Barta's bound for the XY model on a triangulated polyhedron with 12 vertices

For 12 spins 1/2, H = Σ (−SᵢˣSⱼˣ − SᵢʸSⱼʸ) over 30 bonds: the path 1–2–…–12, 1–3, 1–5, 1–6, 2–4, 2–5, 3–6, 4–6, 4–10, 4–11, 5–7, 5–10, 6–11, 7–9, 7–10, 7–11, 8–11, 8–12, 9–12, 10–12. Bound the lowest energy E with total Sᶻ = 0, and the step from E to the lowest energy with Sᶻ = 1.

Bounds are rounded outwards (lower ones down, upper ones up) unless marked “about”, and the stars' minima are rounded down. Errors and the step's range come from the printed bounds.

Every exchange element is −1/2, though the graph has odd loops, so E ≥ min Hψ/ψ for any ψ > 0 on the 924 configurations with 6 spins down. If a counts antiparallel bonds, ψ = 1 has Hψ/ψ = −0.5a. As a is at most 20 and averages 30×2×6×6/(12×11) = 180/11, −10 ≤ E ≤ −8.181.

Take ψ = tᵃ with t = 1.1. Exchanging an antiparallel bond's spins adds −½t^(the change in a) to the diagonal energy. The worst configuration at each a:
a | configurations | down spins of the worst | Hψ/ψ
20 | 84 | {1,3,4,7,8,10} | −½(4 + 16t⁻²) ≥ −8.612
18 | 290 | {2,4,5,6,8,9} | −½(3t² + 10 + 5t⁻²) ≥ −8.882
16 | 330 | {2,3,5,7,8,9} | −½(2t⁴ + 6t² + 6 + 2t⁻²) ≥ −8.921
14 | 162 | {1,2,5,7,8,9} | −½(4t⁴ + 10t²) ≥ −8.979
12 | 50 | {4,5,6,7,10,11} | −½(12t⁴) ≥ −8.785
10 | 6 | {1,2,3,5,6,7} | −½(2t⁶ + 8t²) ≥ −6.612
6 | 2 | {1…6} | −½(6t⁶) ≥ −5.315
So E ≥ −8.979. Raising t worsens the row a = 14, and lowering it a = 18. Numerically, those values of a hold 8.2% and 43% of the true state's weight.

For comparison, a star of d bonds with Sᶻ = m has its lowest level at −Δ/4 − ½√((d+1)²/4 + (Δ² − 1)m²) if |m| ≤ (d − 1)/2, where Δ = 0 is the zz coupling. Its polarized states, at Δd/4, lie higher. H is half the sum of the stars of 4 and 6 bonds around every site, with the minima −½√(2.5² − 1×0.5²) and −½√(3.5² − 1×0.5²), so E ≥ ½(−6×1.225 − 6×1.733) = −8.874.

The eigenvector certifies −8.48473 ≤ E ≤ −8.48472. Barta's and Rayleigh's bounds, each optimized, with parameters counted after symmetry and errors relative to that upper end:
  tᵃ (1 parameter): −8.884 (4.7%) and −8.424 (0.72%)
  a factor per bond (4 parameters): −8.797 (3.7%) and −8.450 (0.41%)
  + pairs at distance 2 (7 parameters): −8.568 (0.98%) and −8.48435 (0.0044%)
  + all pairs (8 parameters): −8.567 (0.97%) and −8.48436 (0.0042%)
Rayleigh's best t is about 1.115, and at its unrounded value Barta's bound is about −9.3.

With 5 spins down, such functions give [−8.327, −8.24994]. So by them alone the step lies between −8.327 + 8.48436 = 0.15736 and −8.24994 + 8.567 = 0.31706. That sector's eigenvector certifies [−8.25026, −8.25025], and the two eigenvectors narrow the difference to [0.23446, 0.23448].